Raising a lower bound a few pairs of Majorana operators at a time: 3 electrons in 3 orbitals of Ti(CO)₄⁺

Ti(CO)₄⁺, tetrahedral at the metal. Bond lengths in Å: C2–O3 1.15. We keep 3 electrons in 3 localized ROHF/6-31G orbitals of the doublet, and freeze the other 74. Filled in the mean field: 1 = π(C2–O3). Half filled: 2 = dx²−y²(Ti). Empty: 3 = π*(C2–O3).

Let a_p and b_p remove an up and a down electron from orbital p, and E_pq = a_p†a_q + b_p†b_q. Then H = Σ h_pq E_pq + ½ Σ (pq|rs) (E_pq E_rs − δ_qr E_ps) is defined by these rounded integrals, with h_pq = h_qp and (pq|rs) = (qp|rs) = (rs|pq). Any others are set to zero. That can drop small repulsion integrals, apart from their mean field, which we add to h. With that and the rounding, this H is only a model of the active space. Energies are in millihartree.
h11 = −1628, h22 = −928, h33 = −1135, h12 = 19, h13 = 72, h23 = −100
(11|11) = 614, (11|22) = 196, (11|33) = 519, (22|22) = 482, (22|33) = 252, (33|33) = 549
(12|12) = 9, (13|13) = 150, (23|23) = 30
(11|12) = −36, (11|13) = −105, (11|23) = 67, (22|12) = 17, (22|13) = 31, (22|23) = −64, (33|12) = −6, (33|13) = 18, (33|23) = 56
(12|13) = 34, (12|23) = −6, (13|23) = −7

Number the spin orbitals so that c_p = a_p and c_(p+3) = b_p. Take the Majorana operators x_j = c_j† + c_j and w_j = c_j† − c_j, the second without its usual factor of i, to keep everything real. They all anticommute, and x_j† = x_j, w_j† = −w_j, x_j² = 1 and w_j² = −1. The occupation of spin orbital j is (1 − x_j w_j)/2. Then H is this sum:
−2407.25 + 342.75 x1w1 − 3.5 x1w2 − 31.25 x1w3 + 3.5 w1x2 + 31.25 w1x3 + 129.25 x2w2 + 27 x2w3 − 27 w2x3 + 89.75 x3w3 + 342.75 x4w4 − 3.5 x4w5 − 31.25 x4w6 + 3.5 w4x5 + 31.25 w4x6 + 129.25 x5w5 + 27 x5w6 − 27 w5x6 + 89.75 x6w6 + 46.75 x1w1x2w2 + 8.25 x1w1x2w3 − 8.25 x1w1w2x3 + 92.25 x1w1x3w3 + 153.5 x1w1x4w4 − 9 x1w1x4w5 − 26.25 x1w1x4w6 + 9 x1w1w4x5 + 26.25 x1w1w4x6 + 49 x1w1x5w5 + 16.75 x1w1x5w6 − 16.75 x1w1w5x6 + 129.75 x1w1x6w6 + 9.25 x1x2w2w3 + 0.25 x1w2x3w3 − 9 x1w2x4w4 + 2.25 x1w2x4w5 + 8.5 x1w2x4w6 − 2.25 x1w2w4x5 − 8.5 x1w2w4x6 + 4.25 x1w2x5w5 − 1.5 x1w2x5w6 + 1.5 x1w2w5x6 − 1.5 x1w2x6w6 − 26.25 x1w3x4w4 + 8.5 x1w3x4w5 + 37.5 x1w3x4w6 − 8.5 x1w3w4x5 − 37.5 x1w3w4x6 + 7.75 x1w3x5w5 − 1.75 x1w3x5w6 + 1.75 x1w3w5x6 + 4.5 x1w3x6w6 − 9.25 w1x2w2x3 − 0.25 w1x2x3w3 + 9 w1x2x4w4 − 2.25 w1x2x4w5 − 8.5 w1x2x4w6 + 2.25 w1x2w4x5 + 8.5 w1x2w4x6 − 4.25 w1x2x5w5 + 1.5 w1x2x5w6 − 1.5 w1x2w5x6 + 1.5 w1x2x6w6 + 26.25 w1x3x4w4 − 8.5 w1x3x4w5 − 37.5 w1x3x4w6 + 8.5 w1x3w4x5 + 37.5 w1x3w4x6 − 7.75 w1x3x5w5 + 1.75 w1x3x5w6 − 1.75 w1x3w5x6 − 4.5 w1x3x6w6 + 55.5 x2w2x3w3 + 49 x2w2x4w4 + 4.25 x2w2x4w5 + 7.75 x2w2x4w6 − 4.25 x2w2w4x5 − 7.75 x2w2w4x6 + 120.5 x2w2x5w5 − 16 x2w2x5w6 + 16 x2w2w5x6 + 63 x2w2x6w6 + 16.75 x2w3x4w4 − 1.5 x2w3x4w5 − 1.75 x2w3x4w6 + 1.5 x2w3w4x5 + 1.75 x2w3w4x6 − 16 x2w3x5w5 + 7.5 x2w3x5w6 − 7.5 x2w3w5x6 + 14 x2w3x6w6 − 16.75 w2x3x4w4 + 1.5 w2x3x4w5 + 1.75 w2x3x4w6 − 1.5 w2x3w4x5 − 1.75 w2x3w4x6 + 16 w2x3x5w5 − 7.5 w2x3x5w6 + 7.5 w2x3w5x6 − 14 w2x3x6w6 + 129.75 x3w3x4w4 − 1.5 x3w3x4w5 + 4.5 x3w3x4w6 + 1.5 x3w3w4x5 − 4.5 x3w3w4x6 + 63 x3w3x5w5 + 14 x3w3x5w6 − 14 x3w3w5x6 + 137.25 x3w3x6w6 + 46.75 x4w4x5w5 + 8.25 x4w4x5w6 − 8.25 x4w4w5x6 + 92.25 x4w4x6w6 + 9.25 x4x5w5w6 + 0.25 x4w5x6w6 − 9.25 w4x5w5x6 − 0.25 w4x5x6w6 + 55.5 x5w5x6w6

E₀ is the lowest energy of this finite-basis H for N↑ = 2 up and N↓ = 1 down electrons. ⟨H⟩ is linear in the moments, the expectation values of products of Majorana operators. As H is real, we can take the state to be real. Then products that are minus their own adjoint have moment zero, and so do those that change N↑ by an odd number. Minimizing ⟨H⟩ over all values of the moments that meet a chosen set of necessary conditions is a semidefinite program, and gives a lower bound (the moment or sum-of-squares hierarchy, or bootstrap).

The conditions that we impose are:
- Box bounds: every moment is within ±1.
- The square O†O has ⟨O†O⟩ ≥ 0 for every real combination O of the operators in a chosen basis, so that their moment matrix ⟨A†B⟩ is positive semidefinite. The basis can hold 1 and any product of two Majorana operators. The matrix has two blocks: mixed, for those that change N↑ by one, and same-spin, for the others. A moment enters the program when it first appears in H or in a condition, so a larger basis can bring new unknowns. So we test a candidate on the known part of its matrix, leaving out the operators whose products with it are new moments.
- Sum rules: ⟨(2N↑ − 4)P⟩ = ⟨(2N↓ − 2)P⟩ = 0 for every operator P that the basis can hold, where 2N↑ = 3 − x1w1 − x2w2 − x3w3 and 2N↓ = 3 − x4w4 − x5w5 − x6w6.

This H is small enough to diagonalize, so we do that first. To make a trial state, we take the main kets of the exact lowest state, and optimize and round their amplitudes. This trial state, which we don't normalize, gives an upper bound. Its kets give the occupations of the spin orbitals, whose creators stand in that order.
ψ = 200|110100⟩ + 31|011001⟩ + 9|011010⟩ + 8|110001⟩ − 4|011100⟩ + 4|110010⟩ + 4|101010⟩ − 3|101100⟩
Its energy is U ≈ −3212.246, and its correlation energy, counted from its first ket, is 25. By the gap we mean U minus the lower bound, and by a gain or loss a rise or fall of the lower bound. We also use E₀ to judge our progress and decide when to stop.

We start with these operators in the basis:
Block same-spin: 1
The bound is then −4112.

At each step we look for single operators or small groups that would rule out the current minimizer, and shortlist them, mainly by cheap estimates that use ψ. We try each candidate by solving again, and keep the one that raises the bound most per operator. Those that we show or work through are picked afterwards: the winner, and a sample that favours large gains and violations. Choices are made before rounding, and ties or very near ties are broken arbitrarily. Gains, losses and computed bounds follow from the rounded gaps, so a very small gain or loss shows as zero. Moments, matrix entries, weights and other diagnostics are each rounded from unrounded values, so they can disagree in the last digits, or show as zero when small. Numbers are computed in floating point unless they are called proved. Proved bounds are rounded outwards, and the windows between them come from the printed numbers, as do percentages. By the minimizer we mean the optimal moments, taken near their analytic centre if they aren't unique.

In tables, O combines the new operators, and perhaps some already in the basis, so that its square has a negative average at the minimizer.

Steps 1 to 3, showing only what we keep:
step | gap | add | O | ⟨O†O⟩ | in ψ | gain
1 | 900 | w1x3, x2w3, x4w4 | w1x3 + x2w3 + x4w4 + 1 | −8.0 | 2.1 | 143
2 | 757 | x1w1 | x1w1 + x4w4 + 1 | −3.0 | 1.2 | 103
3 | 654 | x4w6 | x1w1 − x4w6 + 1 | −3.0 | 1.1 | 86

The dual solution is a certificate: it writes ⟨H⟩ as the bound plus nonnegative terms, such as weighted squares. A term's slack is its value in ψ, so the slacks add up to the gap and show where the bound, or ψ, falls short. In a tight certificate, an operator's square can therefore have a large weight only if the operator nearly annihilates ψ. A certificate's split into squares isn't unique, so squares that we quote in different places can come from different splits.

Step 4. The gap is 568. We try 30 candidates, and show 8.
Terms with most slack, taking at most one from each block: the square of x4w4 + 0.81 x1w1 + 0.76 w1x3 + 1.93 + … with weight 32 has 40; 30(1 + ⟨x2w3x6w6⟩) has 31.
(a) The minimizer has ⟨x1w1x5w6⟩ = −1 (−0.01 in ψ; coefficient 16.75 in ⟨H⟩, counting every term with this moment), ⟨x5w6⟩ = −1 (−0.02 in ψ; coefficient 27 in ⟨H⟩) and ⟨x1w1⟩ = −1. For O = x1w1 + x5w6 + 1,
⟨O†O⟩ = 3 + 2⟨x1w1x5w6⟩ + 2⟨x1w1⟩ + 2⟨x5w6⟩ = 3.00 − 2.00 − 2.00 − 2.00 = −3.00, against 1.0 in ψ.
Adding x5w6 would constrain ⟨x5w6⟩, ⟨x4w4x5w6⟩, ⟨x2w3x5w6⟩, ⟨w1x3x5w6⟩ and ⟨x1w1x5w6⟩, whose box-bound terms have slack 10 + 10 + 8 + 2 + 1 = 31. It gains 52.
(b) The minimizer has ⟨x1w1w5x6⟩ = 1 (0.01 in ψ; coefficient −16.75 in ⟨H⟩) and ⟨w5x6⟩ = 1 (0.02 in ψ; coefficient −27 in ⟨H⟩). For O = x1w1 − w5x6 + 1,
⟨O†O⟩ = 3 − 2⟨x1w1w5x6⟩ + 2⟨x1w1⟩ − 2⟨w5x6⟩ = 3.00 − 2.00 − 2.00 − 2.00 = −3.00, against 1.0 in ψ.
Adding w5x6 would constrain ⟨w5x6⟩, ⟨x4w4w5x6⟩, ⟨x2w3w5x6⟩, ⟨w1x3w5x6⟩ and 2 more, whose box-bound terms have slack 10 + 10 + 8 + 2 + 2 = 32. It gains 55.
Gains from other candidates: x1x2 → 5; w1x2 → 20; w1w2 → 6; x4x6 → 30; w4x5 → 14; x1x4, x1w5 and w1x4 → 7.
We keep w5x6.

Step 5. The gap is 513. We try 30 candidates, and show 8.
The off-diagonal moments that lower the minimizer's energy most, relative to ψ, are ⟨x1w3x4w6⟩ = −1 (−0.30 in ψ; coefficient 37.5 in ⟨H⟩), ⟨x1w3w4x6⟩ = 1 (0.30 in ψ; coefficient −37.5 in ⟨H⟩) and ⟨w1x3w4x6⟩ = −1 (−0.30 in ψ; coefficient 37.5 in ⟨H⟩).
The minimizer has ⟨x1w2x4w4⟩ = 1 (0.00 in ψ; coefficient −9 in ⟨H⟩), ⟨w1x2x4w4⟩ = −1 (0.00 in ψ; coefficient 9 in ⟨H⟩), ⟨x1w2w4x6⟩ = 1 (0.00 in ψ; coefficient −8.5 in ⟨H⟩), ⟨x1w1x2w2⟩ = 1 and ⟨w1x2w4x6⟩ = −1. For O = x1w2 − w1x2 − 0.8 x4w4 − 0.8 w4x6,
⟨O†O⟩ = 3.28 − 2⟨x1w1x2w2⟩ − 1.6⟨x1w2x4w4⟩ − 1.6⟨x1w2w4x6⟩ + 1.6⟨w1x2x4w4⟩ + 1.6⟨w1x2w4x6⟩ = 3.28 − 2.00 − 1.60 − 1.60 − 1.60 − 1.60 = −5.12, against 1.4 in ψ.
Adding x1w2, w1x2 and w4x6 would constrain ⟨x1w1w4x6⟩, ⟨w1x3w4x6⟩, ⟨x1w2x4w6⟩, ⟨x1w2w4x6⟩ and 7 more, whose box-bound terms have slack 28 + 26 + 8 + 8 + 37 = 107. They gain 86, and separately they gain 19, 18 and 33.
Other candidates:
add | O | ⟨O†O⟩ | in ψ | gain
x1x3 | w1x3 + 0.7 x1x3 − 0.7 x4w6 | −0.80 | 0.23 | 31
w1w3 | w1x3 − w1w3 + 0.9 x2w3 | −2.2 | 0.92 | 12
x3w3 | x3w3 + 0.6 x4w4 − 0.5 x4w6 − 0.5 w5x6 | −1.2 | 0.73 | 16
w4x6 | w4x6 + 0.9 w1x3 + 0.9 x2w3 | −2.3 | 2.1 | 33
x5w5 | w1x3 + 0.9 x2w3 − 0.9 x5w5 | −1.6 | 2.5 | 8
x5w6 | x5w6 + 0.9 w1x3 + 0.9 x2w3 | −2.3 | 2.6 | 15
x2w5, w2x4, w2x5 | x2w5 + 0.7 w2x4 + 0.7 w2x5 | −0.82 | 0.64 | 6
We keep w4x6.

Step 6. The gap is 480. We try 29 candidates, and show 10.
(a) The minimizer has ⟨w1x3w4x6⟩ = −0.98 (−0.30 in ψ; coefficient 37.5 in ⟨H⟩) and ⟨x6w6⟩ = 1. For O = w4x6 + 0.7 w1x3 − 0.7 w4w6,
⟨O†O⟩ = 1.98 + 1.4⟨w1x3w4x6⟩ − 1.4⟨x6w6⟩ = 1.98 − 1.37 − 1.40 = −0.79, against 0.23 in ψ.
Adding w4w6 would constrain ⟨x6w6⟩, whose box-bound term has slack 2. It gains 55.
(b) The minimizer has ⟨x2w3x5w6⟩ = −1 (0.00 in ψ; coefficient 7.5 in ⟨H⟩), ⟨x2w3w5x6⟩ = 0.87 (0.00 in ψ; coefficient −7.5 in ⟨H⟩) and ⟨x5w5x6w6⟩ = 0.99. For O = x2w3 + x5w6 − w5x6,
⟨O†O⟩ = 3 + 2⟨x2w3x5w6⟩ − 2⟨x2w3w5x6⟩ − 2⟨x5w5x6w6⟩ = 3.00 − 2.00 − 1.74 − 1.98 = −2.72, against 1.1 in ψ.
Adding x5w6 would constrain ⟨x2w3x5w6⟩, ⟨x1w1x5w6⟩ and ⟨w1x3x5w6⟩, whose box-bound terms have slack 8 + 3 + 2 = 13. It gains 15.
Gains from other candidates: x1w2 and w1x2 → 53; x1x3 → 50; w1x2 → 23; w2x3 → 7; x4w5 → 16; x4x6 → 55; x5w5 → 7; x2x6, x2w6 and w3w6 → 3.
We keep w4w6. To see why w4w6 and w4x6 go together, note that w4w6|110100⟩ = w4x6|110100⟩. So this ket of ψ is annihilated by w4w6 − w4x6. Its square averages to 0.10 in ψ, against 1.0 for w4w6 alone. The new certificate has w4w6 in the square of w4w6 − 0.59 w1x3 − 0.57 w4x6 − 0.63 + …, with weight 57.

Step 7. The gap is 425. We try 28 candidates, and show 11.
Terms with most slack: 30(1 + ⟨x2w3x6w6⟩) has 31; 30(1 − ⟨x2w2x5w6⟩) has 30.
(a) The minimizer has ⟨x1w3w5x6⟩ = −1 (0.01 in ψ; coefficient 1.75 in ⟨H⟩), ⟨x1w3x4w4⟩ = 1 (0.05 in ψ; coefficient −26.25 in ⟨H⟩), ⟨x1w1x3w3⟩ = −1, ⟨w1x3x4w4⟩ = −0.08, ⟨w1x3w5x6⟩ = −0.15 and ⟨x4w4w5x6⟩ = 0.24. For O = x1w3 + 0.7 w5x6 + 0.6 w1x3 − 0.6 x4w4,
⟨O†O⟩ = 2.21 + 1.4⟨x1w3w5x6⟩ + 1.2⟨x1w1x3w3⟩ − 1.2⟨x1w3x4w4⟩ + 0.84⟨w1x3w5x6⟩ − 0.84⟨x4w4w5x6⟩ − 0.72⟨w1x3x4w4⟩ = 2.21 (diagonal) − 4.07 (cross terms) = −1.86, against 1.0 in ψ.
Adding x1w3 would constrain ⟨x1w3x4w4⟩, ⟨x1w3x4w6⟩, ⟨x1w3w4x6⟩ and ⟨x1w3w5x6⟩, whose box-bound terms have slack 29 + 26 + 26 + 2 = 83. It gains 58.
(b) The minimizer has ⟨w2x3x4w4⟩ = 1 (0.03 in ψ; coefficient −16.75 in ⟨H⟩) and ⟨x1w2x3w3⟩ = −0.57 (0.00 in ψ; coefficient 0.25 in ⟨H⟩). For O = x4w4 − 0.9 x1w3 − 0.9 w2x3,
⟨O†O⟩ = 2.62 − 1.8⟨x1w3x4w4⟩ − 1.8⟨w2x3x4w4⟩ + 1.62⟨x1w2x3w3⟩ = 2.62 − 1.80 − 1.80 − 0.92 = −1.90, against 2.5 in ψ.
Adding x1w3 and w2x3 would constrain ⟨x1w3x4w4⟩, ⟨x1w3x4w6⟩, ⟨x1w3w4x6⟩, ⟨w2x3w5x6⟩ and 4 more, whose box-bound terms have slack 29 + 26 + 26 + 8 + 8 = 97. They gain 74, and separately they gain 58 and 11.
Gains from other candidates: x1w2 → 28; w1x2 → 26; x2w2 and x5w6 → 76; w2x3 → 11; w2w3 → 6; x3w3 → 19; x4w5 → 15; x5w6 → 14; x2x5, w2w4 and w2w5 → 6.
We keep x1w3.

Step 8. The gap is 367. We try 27 candidates, and show 13.
(a) The minimizer has ⟨x1w1x5w6⟩ = −1 (−0.01 in ψ; coefficient 16.75 in ⟨H⟩), ⟨x2w2x5w6⟩ = 1 (0.02 in ψ; coefficient −16 in ⟨H⟩) and ⟨x1w1x2w2⟩ = 0.99. For O = x1w1 − x2w2 + x5w6,
⟨O†O⟩ = 3 − 2⟨x1w1x2w2⟩ + 2⟨x1w1x5w6⟩ − 2⟨x2w2x5w6⟩ = 3.00 − 1.98 − 2.00 − 2.00 = −2.98, against 1.1 in ψ.
Adding x2w2 and x5w6 would constrain ⟨x2w2x5w6⟩, ⟨x2w2w5x6⟩, ⟨x2w3x5w6⟩, ⟨x2w2x4w6⟩ and 4 more, whose box-bound terms have slack 30 + 8 + 8 + 3 + 10 = 59. They gain 78, and separately they gain 24 and 19.
(b) The minimizer has ⟨x3w3w5x6⟩ = 1 (−0.01 in ψ; coefficient −14 in ⟨H⟩) and ⟨x5w5⟩ = 1.00. For O = x3w5 − 0.7 x3x5 + 0.7 w3x6,
⟨O†O⟩ = 1.98 − 1.4⟨x5w5⟩ − 1.4⟨x3w3w5x6⟩ = 1.98 − 1.40 − 1.40 = −0.82, against 0.60 in ψ.
Adding x3x5, x3w5 and w3x6 would constrain ⟨x3w3w5x6⟩, whose box-bound term has slack 22. They gain 20.
Gains from other candidates: x1w2 → 30; x1w2 and w1x2 → 60; x1x3 → 37; w1x2 → 30; w1w3 → 37; w2x3 → 16; x3w3 → 24; x4w5 → 24; w4w5 → 4; x5w5 → 24; x5w6 → 19.
We keep x2w2 and x5w6. Note that x2w2|110100⟩ = −|110100⟩. So this ket of ψ is annihilated by x2w2 + 1. Its square averages to 0.002 in ψ, against 1.0 for x2w2 alone. The new certificate has x2w2 in the square of x2w2 − 0.61 x5w6 + 0.61 w5x6 + 0.41 + …, with weight 25.

Step 9. The gap is 288.6. We try 24 candidates, and show 13.
(a) The minimizer has ⟨x2w3x6w6⟩ = −1 (0.03 in ψ; coefficient 14 in ⟨H⟩) and ⟨x2w2⟩ = −0.85. For O = x2w6 + 0.8 w3x6 + 0.6 w2w6,
⟨O†O⟩ = 2 + 1.6⟨x2w3x6w6⟩ + 1.2⟨x2w2⟩ = 2.00 − 1.60 − 1.02 = −0.62, against 0.85 in ψ.
Adding x2w6, w2w6 and w3x6 would constrain ⟨x2w3x6w6⟩, whose box-bound term has slack 28. They gain 10.4.
(b) The minimizer has ⟨w1x3x4w6⟩ = 0.71 (0.30 in ψ; coefficient −37.5 in ⟨H⟩) and ⟨x1w1⟩ = −0.99. For O = w1x3 + 0.8 x1x3 − 0.6 x4w6,
⟨O†O⟩ = 2 + 1.6⟨x1w1⟩ − 1.2⟨w1x3x4w6⟩ = 2.00 − 1.58 − 0.85 = −0.43, against 0.12 in ψ.
Adding x1x3 would bring in the new moment ⟨x1x3w4w6⟩. It gains 35.0.
Gains from other candidates: x1x2 → 2.0; x1w2, w1x2 and w2x3 → 80.5; x1w2, w2x3 and x5w5 → 131.4; w1x2 → 30.9; w1x2, w2x3 and x5w5 → 131.4; w1w3 → 35.1; w2x3 → 21.3; w4x5 → 27.9; x5w5 → 46.8; x5x6 → 1.5; x6w6 → 46.8.
We keep x5w5. Note that x5w5|110100⟩ = −x2w2|110100⟩. So this ket of ψ is annihilated by x5w5 + x2w2. Its square averages to 0.010 in ψ, against 1.0 for x5w5 alone. The new certificate has x5w5 in the square of x5w5 + 0.66 x2w2 − 0.23 x5w6 − 0.42 + …, with weight 100.

Step 10. The gap is 241.8. We try 23 candidates, and show 9.
(a) The minimizer has ⟨x1w2x4w4⟩ = 1 (0.00 in ψ; coefficient −9 in ⟨H⟩), ⟨w1x2x4w4⟩ = −1 (0.00 in ψ; coefficient 9 in ⟨H⟩), ⟨w2x3x4w4⟩ = 1 (0.03 in ψ; coefficient −16.75 in ⟨H⟩), ⟨x1w1x2w2⟩ = 0.86 and ⟨w1x2w2x3⟩ = −0.10. For O = x4w4 − 0.8 x1w2 + 0.8 w1x2 − 0.4 w2x3,
⟨O†O⟩ = 2.44 − 1.6⟨x1w2x4w4⟩ + 1.6⟨w1x2x4w4⟩ − 0.8⟨w2x3x4w4⟩ − 1.28⟨x1w1x2w2⟩ − 0.64⟨w1x2w2x3⟩ = 2.44 − 1.60 − 1.60 − 0.80 − 1.10 + 0.06 = −2.60, against 1.2 in ψ.
Adding x1w2, w1x2 and w2x3 would constrain ⟨w2x3x5w5⟩, ⟨x1w2x4w6⟩, ⟨x1w2w4x6⟩, ⟨w1x2x4w6⟩ and 14 more, whose box-bound terms have slack 29 + 8 + 8 + 8 + 62 = 115. They gain 120.5, and separately they gain 35.3, 35.5 and 50.0.
(b) The minimizer has ⟨w2x3x5w6⟩ = 1 (0.00 in ψ; coefficient −7.5 in ⟨H⟩), ⟨w2x3w5x6⟩ = −1 (0.00 in ψ; coefficient 7.5 in ⟨H⟩) and ⟨x5w5x6w6⟩ = 0.76. For O = w2x3 − 0.9 x5w6 + 0.9 w5x6,
⟨O†O⟩ = 2.62 − 1.8⟨w2x3x5w6⟩ + 1.8⟨w2x3w5x6⟩ − 1.62⟨x5w5x6w6⟩ = 2.62 − 1.80 − 1.80 − 1.23 = −2.21, against 1.1 in ψ.
Adding w2x3 would constrain ⟨w2x3x5w5⟩, ⟨w2x3x5w6⟩, ⟨w2x3w5x6⟩, ⟨w2x3x4w4⟩ and 2 more, whose box-bound terms have slack 29 + 8 + 8 + 3 + 4 = 52. It gains 50.0.
Gains from other candidates: x1w2 and w1x2 → 72.0; w2w3 → 14.9; x4x5 → 0.8; w4w5 → 0.6; x5x6 → 0.8; w5w6 → 0.9; w2x5, w2x6 and x3w5 → 6.6.
We keep w2x3.

Step 11. The gap is 191.8. We try 22 candidates, and show 8.
Off the diagonal, the energy is lowered most by ⟨x2w3⟩ = −0.40 (0.03 in ψ; coefficient 27 in ⟨H⟩), ⟨w2x3⟩ = 0.40 (−0.03 in ψ; coefficient −27 in ⟨H⟩) and ⟨x1w3x4w6⟩ = −0.59 (−0.30 in ψ; coefficient 37.5 in ⟨H⟩).
add | O | ⟨O†O⟩ | in ψ | gain
x1w2 | x1w2 − 0.9 x5w6 + 0.9 w5x6 | −2.2 | 1.1 | 34.6
x1w2, w1x2 | x1w2 − w1x2 − x5w6 + w5x6 | −7.3 | 0.17 | 70.5
x1w2, w1x2, x4w5 | x1w2 − w1x2 + 0.8 x4w5 − 0.8 w4x6 | −5.1 | 1.4 | 103.6
w1x2 | w1x2 + 0.9 x5w6 − 0.9 w5x6 | −2.2 | 1.1 | 34.6
w1x2, x4w5, w4x5 | x1w1 − x2w2 − 0.8 x4w5 + 0.8 w4x5 + 0.6 w1x2 | −5.4 | 3.0 | 89.3
w1w3 | x1w3 + 0.9 w1w3 + 0.5 x4w6 | −0.32 | 0.053 | 26.8
w2w3 | x2w2 − 0.8 w2w3 + 0.8 x5w5 − 0.7 x2w3 | −0.48 | 0.071 | 19.3
x1x4, w1x4, w2w4 | x1x4 + 0.7 w1x4 − 0.7 w2w4 | −0.81 | 0.65 | 6.6
We keep x1w2 and w1x2. Note that x1w2|110100⟩ = w1x2|110100⟩. So this ket of ψ is annihilated by x1w2 − w1x2. Its square averages to 0.11 in ψ, against 1.0 for x1w2 alone.

Step 12. The gap is 121.3. We try 23 candidates, and show 10.
Off the diagonal, the energy is lowered most by ⟨x1w3x4w6⟩ = −0.58 (−0.30 in ψ; coefficient 37.5 in ⟨H⟩), ⟨w1x3x4w6⟩ = 0.58 (0.30 in ψ; coefficient −37.5 in ⟨H⟩), ⟨x2w3⟩ = −0.30 (0.03 in ψ; coefficient 27 in ⟨H⟩) and ⟨w2x3⟩ = 0.30 (−0.03 in ψ; coefficient −27 in ⟨H⟩).
add | O | ⟨O†O⟩ | in ψ | gain
x1x2, w1w2 | x1x2 − w1w2 + 0.7 w5x6 − 0.6 x5w6 + 0.5 w2x3 + 0.4 x1w3 | −0.13 | 0.58 | 3.5
x1x3 | w1x3 + 0.9 x1x3 − 0.5 x4w6 | −0.31 | 0.053 | 25.3
x2x3 | w2x3 + 0.8 x2x3 − 0.7 x5w6 + 0.7 w5x6 | −0.46 | 0.10 | 14.9
w2w3 | x2w3 + 0.8 w2w3 + 0.7 x5w6 − 0.7 w5x6 | −0.46 | 0.10 | 14.9
x4w5 | x1w1 − x2w2 − x4w5 | −2.9 | 1.1 | 33.1
w4x5 | x1w1 − x2w2 + w4x5 | −2.9 | 1.1 | 31.7
x2x4, x2x5, w2w5 | w2w5 + 0.7 x2x4 + 0.7 x2x5 | −0.82 | 0.64 | 5.2
x2w4, x2w5, w2x5 | w2x5 + 0.7 x2w4 + 0.7 x2w5 | −0.82 | 0.64 | 5.2
x2x5, x2w5, w2w4 | x2x5 − 0.7 x2w5 + 0.7 w2w4 | −0.73 | 0.64 | 3.7
x2w5, w2x4, w2x5 | x2w5 + 0.7 w2x4 + 0.7 w2x5 | −0.82 | 0.64 | 5.2
We keep x4w5.

Step 13. The gap is 88.2. We try 23 candidates, and show 9.
(a) The minimizer has ⟨x2w2w4x5⟩ = 1 (−0.04 in ψ; coefficient −4.25 in ⟨H⟩), ⟨x1w1w4x5⟩ = −1 (−0.04 in ψ; coefficient 9 in ⟨H⟩) and ⟨x1w1x2w2⟩ = 0.94. For O = x1w1 − x2w2 + w4x5,
⟨O†O⟩ = 3 − 2⟨x1w1x2w2⟩ + 2⟨x1w1w4x5⟩ − 2⟨x2w2w4x5⟩ = 3.00 − 1.88 − 2.00 − 2.00 = −2.88, against 1.1 in ψ.
Adding w4x5 would constrain ⟨x1w3w4x5⟩, ⟨w1x3w4x5⟩, ⟨x1w1w4x5⟩, ⟨x2w2w4x5⟩ and 4 more, whose box-bound terms have slack 8 + 8 + 7 + 6 + 7 = 36. It gains 26.7.
(b) The minimizer has ⟨w1x3x4w6⟩ = 0.56 (0.30 in ψ; coefficient −37.5 in ⟨H⟩) and ⟨x1w1⟩ = −0.99 (−0.95 in ψ). For O = w1x3 + 0.9 x1x3 − 0.5 x4w6,
⟨O†O⟩ = 2.06 + 1.8⟨x1w1⟩ − ⟨w1x3x4w6⟩ = 2.06 − 1.78 − 0.56 = −0.28, against 0.053 in ψ.
Adding x1x3 would bring in the new moment ⟨x1x3w4w6⟩. It gains 28.7.
Gains from other candidates: w1w3 → 28.7; x2x3 → 17.3; w2w3 → 17.3; w4w5 → 3.5; x1w4, w1x5 and x3w4 → 4.6; x1w4, w1x5 and w3x5 → 4.6; x2x5, w2w4 and w2x5 → 6.0.
We keep x1x3. Note that x1x3|110100⟩ = −w1x3|110100⟩. So this ket of ψ is annihilated by x1x3 + w1x3. Its square averages to 0.10 in ψ, against 1.0 for x1x3 alone. The new certificate has x1x3 in the square of x1x3 + 0.82 w1x3 + 0.28 x1w1 + 0.38 + …, with weight 87.

Step 14. The gap is 59.5. We try 22 candidates, and show 7.
Terms with most slack: the square of x5w5 − 0.36 x1x3 − 0.3 x1w1 − 1.28 + … with weight 51 has 15; 8.5(1 − ⟨x1w3w4x5⟩) has 8.
(a) The minimizer has ⟨x1w1w4x5⟩ = −1 (−0.04 in ψ; coefficient 9 in ⟨H⟩) and ⟨x4w4⟩ = −0.85. For O = w1w4 − 0.8 x1x5 + 0.6 w1x4,
⟨O†O⟩ = 2 + 1.6⟨x1w1w4x5⟩ + 1.2⟨x4w4⟩ = 2.00 − 1.60 − 1.02 = −0.62, against 0.80 in ψ.
Adding x1x5, w1x4 and w1w4 would constrain ⟨x1w1w4x5⟩, whose box-bound term has slack 7. They gain 3.5.
(b) The minimizer has ⟨x2w2w4x5⟩ = 1 (−0.04 in ψ; coefficient −4.25 in ⟨H⟩) and ⟨x1w1x2w2⟩ = 0.85. For O = x1w1 − x2w2 + w4x5,
⟨O†O⟩ = 3 − 2⟨x1w1x2w2⟩ + 2⟨x1w1w4x5⟩ − 2⟨x2w2w4x5⟩ = 3.00 − 1.70 − 2.00 − 2.00 = −2.70, against 1.1 in ψ.
Adding w4x5 would constrain ⟨x1w3w4x5⟩, ⟨w1x3w4x5⟩, ⟨x1w1w4x5⟩, ⟨x2w2w4x5⟩ and 4 more, whose box-bound terms have slack 8 + 8 + 7 + 6 + 7 = 36. It gains 31.1.
Gains from other candidates: x1x2 → 1.7; x4x5 → 2.3; w5w6 → 0.8; x1w4, w1x5 and w1w5 → 4.2; x2w4, x2x5 and w2w4 → 4.6.
We keep w4x5.

If a square averages to −v at the minimizer, forcing it up to zero should raise the bound by about kv²/2, where k is its stiffness. A new operator often gains more than that, since it allows other squares too. One extra solve gives the stiffness of every square: 1/k = gᵀ(∇²Φ)⁻¹g, where g is the gradient of that average with respect to the independent moments, and Φ = −μ Σ log det is the interior-point solver's barrier, summed over the blocks and scalar inequalities, at the central path's point with μ = gap/200. These estimates can be a poor guide, so we leave them out at steps where box bounds account for much of the gap.

Step 15. The gap is 28.36. We try 22 candidates, and show 7.
Off the diagonal, the energy is lowered most by ⟨x2w3⟩ = −0.46 (0.03 in ψ; coefficient 27 in ⟨H⟩), ⟨w2x3⟩ = 0.46 (−0.03 in ψ; coefficient −27 in ⟨H⟩), ⟨w2x3x6w6⟩ = 0.48 (−0.03 in ψ; coefficient −14 in ⟨H⟩) and ⟨x2w3x6w6⟩ = −0.47 (0.03 in ψ; coefficient 14 in ⟨H⟩).
add | lowest eigenvector of the enlarged matrix | eigenvalue −v | eigenvector's square in ψ | k | kv²/2 | gain
x2x3 | 0.5 x2x3 + 0.5 w2x3 − 0.4 x2w3 + 0.3 x4w5 + … | −0.60 | 0.51 | 17 | 3.1 | 19.21
w2w3 | 0.5 w2w3 + 0.5 x2w3 − 0.4 w2x3 − 0.3 x4w5 + … | −0.60 | 0.51 | 16 | 2.9 | 18.69
x4x5 | 0.6 x4x5 − 0.5 x4w5 + 0.4 w4x5 − 0.3 w2x3 + … | −0.62 | 0.48 | 16 | 3.1 | 6.68
w4w5 | 0.6 w4w5 − 0.5 w4x5 + 0.4 x4w5 + 0.3 w2x3 + … | −0.62 | 0.48 | 16 | 3.1 | 6.95
x2x5, w2x5, x3w4 | 0.7 w2x5 − 0.5 x3w4 + 0.5 x2x5 | −0.29 | 0.30 | 31 | 1.3 | 1.39
x2x5, w2x5, w3w4 | 0.7 x2x5 − 0.5 w3w4 + 0.5 w2x5 | −0.29 | 0.30 | 25 | 1.1 | 1.17
x2w5, w2w5, x3x4 | 0.7 w2w5 − 0.5 x3x4 + 0.5 x2w5 | −0.31 | 0.31 | 27 | 1.3 | 1.38
We keep x2x3. The new certificate has x2x3 in the square of x5w5 + 0.66 x2w2 + 0.57 x2x3 − 0.61 + …, with weight 50.

Steps 16 and 17, showing only what we keep:
step | gap | add | O | ⟨O†O⟩ | in ψ | gain
16 | 9.15 | w4w5 | w4x5 − 0.9 w4w5 + 0.7 x1w1 − 0.6 x2w2 | −0.19 | 0.063 | 1.86
17 | 7.29 | w2w3 | x2w3 + w2w3 + 0.3 x5w6 − 0.3 w5x6 − 0.1 x4w5 | −0.023 | 0.012 | 0.43

Step 18. The gap is 6.86. We try 7 candidates, and show 4.
Off the diagonal, the energy is lowered most by ⟨x1w3x4w6⟩ = −0.38 (−0.30 in ψ; coefficient 37.5 in ⟨H⟩), ⟨w1x3w4x6⟩ = −0.36 (−0.30 in ψ; coefficient 37.5 in ⟨H⟩), ⟨w1x3x4w6⟩ = 0.36 (0.30 in ψ; coefficient −37.5 in ⟨H⟩) and ⟨x1w3w4x6⟩ = 0.36 (0.30 in ψ; coefficient −37.5 in ⟨H⟩).
Gains from some candidates: x1x2 → 0.01; w1w2 → 0.01; x4x6 → 0.13; w5w6 → 0.02.
A larger group can help where its members can't. So when progress is slow, we may also add many of a block's operators at once, and repeatedly drop those that the certificate needs least. Of the groups along the way that are small enough for one step (never over 14) and keep over 15% of the gain that the pruning starts with, we take the one that gains most per operator. Blocks that lack fewer than four operators are left out. A dash means that the operators added gain too little to be worth pruning, or that pruning left no such group.
block | missing operators | gain from all | group left by pruning | its gain | per operator
same-spin | 9 | 0.37 | x1x2, w1w2, w1w3, x3w3, x4x5, x4x6, x5x6, w5w6, x6w6 | 0.37 | 0.041
mixed | 36 | 6.82 | x1x6, x1w6, w1w6, w3x4 | 2.34 | 0.59
We keep x1x6, x1w6, w1w6 and w3x4.

Steps 19 to 21, showing only what we keep:
step | gap | add | O | ⟨O†O⟩ | in ψ | gain
19 | 4.52 | x3w4 | x1w6 − 0.5 x1x6 + 0.45 w1w6 − 0.3 x3w4 | −0.024 | 0.0034 | 1.17
20 | 3.35 | w1x6 | x1w6 − w1x6 − 0.9 x1x6 + 0.9 w1w6 − 0.6 x3w4 | −0.087 | 0.013 | 1.06
21 | 2.289 | x4x6 | x4w6 − 0.9 x4x6 − 0.4 x1w1 + 0.3 x1w3 − 0.3 | −0.015 | 0.013 | 0.480

With 28 operators added, the bound is −3214.055 and the gap is 1.809. We stop here to keep the program small.

Gains from completing one block: same-spin → 1.421; mixed → 1.767.
Putting every allowed operator into the basis would leave a gap of 0.042.

To see which of the first 18 choices still matter, we take each out of the final basis in turn:
operators | gain when added | loss if removed now
w1x3, x2w3, x4w4 | 143 | 195.4
x1w1 | 103 | 141.4
x4w6 | 86 | 81.9
w5x6 | 55 | 59.0
w4x6 | 33 | 81.7
w4w6 | 55 | 2.41
x1w3 | 58 | 81.0
x2w2, x5w6 | 78 | 120.2
x5w5 | 46.8 | 93.1
w2x3 | 50.0 | 57.3
x1w2, w1x2 | 70.5 | 75.1
x4w5 | 33.1 | 35.4
x1x3 | 28.7 | 17.09
w4x5 | 31.1 | 35.5
x2x3 | 19.21 | 0.465
w4w5 | 1.86 | 3.14
w2w3 | 0.43 | 0.370
x1x6, x1w6, w1w6, w3x4 | 2.34 | 4.92

A cheaper search takes the candidate with the highest score per operator at each step, without trying the others. Let −v be the lowest eigenvalue that the candidate's block would have at the minimizer, and s the average in ψ of that eigenvector's square. From the same start, each score picks up to 13 operators, and stops sooner if it finds no candidate that fits. These are its picks, and the gap after each:
By the violation v: x1w2, w1x2 and x4w6 → 873; x1w3 → 791; x4w4 → 709; w5x6 → 666; w1x3 → 592; x5w6 → 580; x1w1 → 469; w4x6 → 413; x2w3 → 378; x5w5 → 333; w2x3 → 290.8.
By the relative violation v/(v + s): x1w3 and x5w5 → 894; w1x3 → 887; x1w1 → 817; x4w4 → 700; x1x3 → 685; w2x3 → 609; x2w3 → 558; x2x3 → 554; x3w3 → 543; x4w6 → 393; x4x6 → 386; w4x6 → 294.0.
By their product v²/(v + s): w1x3, x2w3 and x5w5 → 813; x4w4 → 746; x1w3 → 699; x5w6 and w5x6 → 635; w2x3 → 572; x1w1 → 497; x4w6 → 391; x2w2 → 323; x1w2 and w1x2 → 271.0.
The search above left 191.8 after 13 operators.

The sum-of-squares certificate for the conditions that we chose, rounded to rational numbers and verified in exact arithmetic, proves E₀ ≥ −3214.056. These are some of its main squares:
weight | operator | slack
126 | x5w5 + 0.52 x2w2 + 0.36 w4w6 − 0.6 + … | 0.46
92 | w4w6 − 0.98 w4x6 + 0.34 x1w3 − 0.3 + … | 0.45
67 | x1x3 + 0.55 w1x3 + 0.52 x4w4 − 0.5 x1w3 + … | 0.64
23 | w4w5 − 0.94 w4x5 − 0.22 x1w1 − 0.19 x2w2 + … | 0.16
20 | x1w6 − 0.92 x1x6 − 0.91 w1x6 + 0.9 w1w6 + … | 0.03

With the trial state, we have proved −3214.056 ≤ E₀ ≤ −3212.246, a window of 1.810, or 7.2% of ψ's correlation energy. Our earlier diagonalization gave E₀ ≈ −3212.289, so the lower bound is off by 1.767 and the upper by 0.043.